The spin of five strongly repelling electrons on a seven-site cluster with 10 bonds

The seven sites have one orbital each, and the 10 bonds are 1–2–3–4, 5–6–7, 1–3, 1–4, 1–5, 1–6 and 2–4. The Hamiltonian is H = −t Σ hᵢⱼ + U Σ nᵢ↑nᵢ↓, where hᵢⱼ = Σσ (c†ᵢσ cⱼσ + h.c.) hops along a bond. Here t = 1, so energies are in units of t.

This finite Hubbard model holds five electrons, and E(S) is its lowest energy with total spin S. Which spin does the ground state have at large U, and from which U on can that be proved?

Each U that suffices for the proof is rounded up, as are bounds marked ≤. Ratios come from the printed numbers.

The one-electron levels are −3.2819, −1.5857, −0.1694, 1 (twice), 1.3258 and 1.7112. The fully polarized state fills the lowest five, for an energy of −3.0370 at any U. Let T be the hopping, P project on states with no doubly occupied site, and Q = 1 − P. At U = ∞ only PTP is left.

S | multiplets in P | in Q | lowest of T | lowest of PTP
1/2 | 105 | 385 | −9.9046 | −4.7448
3/2 | 84 | 140 | −7.3189 | −4.3489
5/2 | 21 | 0 | −3.0370 | −3.0370

The doublet wins at U = ∞, and since that state feels no repulsion, its energy E* ≈ −4.7448 is an upper bound at every U. For another spin, let γ be the height of PTP above E*, and κ the depth of T below E*, so that Q(H − E*)Q ≥ U − κ. With B = QTP, the Schur complement shows that this spin lies above E* once U > κ + ‖B(PTP − E*)⁻¹B†‖, and more crudely once U > κ + ‖B‖²/γ. For S = 3/2 the crude value is about 2.5741 + 14.53/0.3959. Keeping all of QHQ gives the exact U at which the spin passes E*. Each value is rounded up and verified (0.03 s in all), and covers every larger U. S = 5/2 has no states in Q, and stays above E*.

S | κ | γ | ‖B‖² | U that suffices: crude | with the resolvent | with all of QHQ
3/2 | 2.5741 | 0.3959 | 14.53 | 39.3 | 36 | 29.6

So the ground state is a doublet for every U ≥ 29.6. The crude test asks for 1.33 times that, and the resolvent for 1.22 times. The doublet's own energy is lower at finite U, and an upper bound found at one U holds for all smaller U. Using it in place of E* extends the proof a step at a time.

from U | E(1/2) ≤ | first other spin to reach it | proved down to U
29.6 | −5.3915 | 3/2 | 8.53
8.53 | −6.5872 | 3/2 | 1.59
1.59 | −8.7842 | none | 0

Together these prove S = 1/2 for all U ≥ 0. Uncertified values of E(S) − E*, for the spins that depend on U, are:

U | S = 1/2 | S = 3/2
1 | −4.413 | −2.089
2 | −3.806 | −1.686
5 | −2.597 | −1.013
10 | −1.638 | −0.542
20 | −0.922 | −0.158
50 | −0.395 | 0.150
100 | −0.201 | 0.269

Other electron numbers N < 7 go the same way. Near ties at U = ∞ are left undecided.

N | E* | other S | κ | γ | ‖B‖² | U with the resolvent | with all of QHQ
2 | −5.1759 (S = 0) | 1 | −0.3083 | 0.3083 | 0.00 | 0 | 0
3 | −5.8859 (S = 1/2) | 3/2 | −0.8489 | 0.8489 | 0.00 | 0 | 0
4 | −5.8618 (S = 0) | 1 | 2.4571 | 0.0638 | 15.13 | 216 | 210
4 | the same | 2 | −1.8248 | 1.8248 | 0.00 | 0 | 0
6 | −2.668 (S = 0 or 1, within 0.01) | – | – | – | – | – | –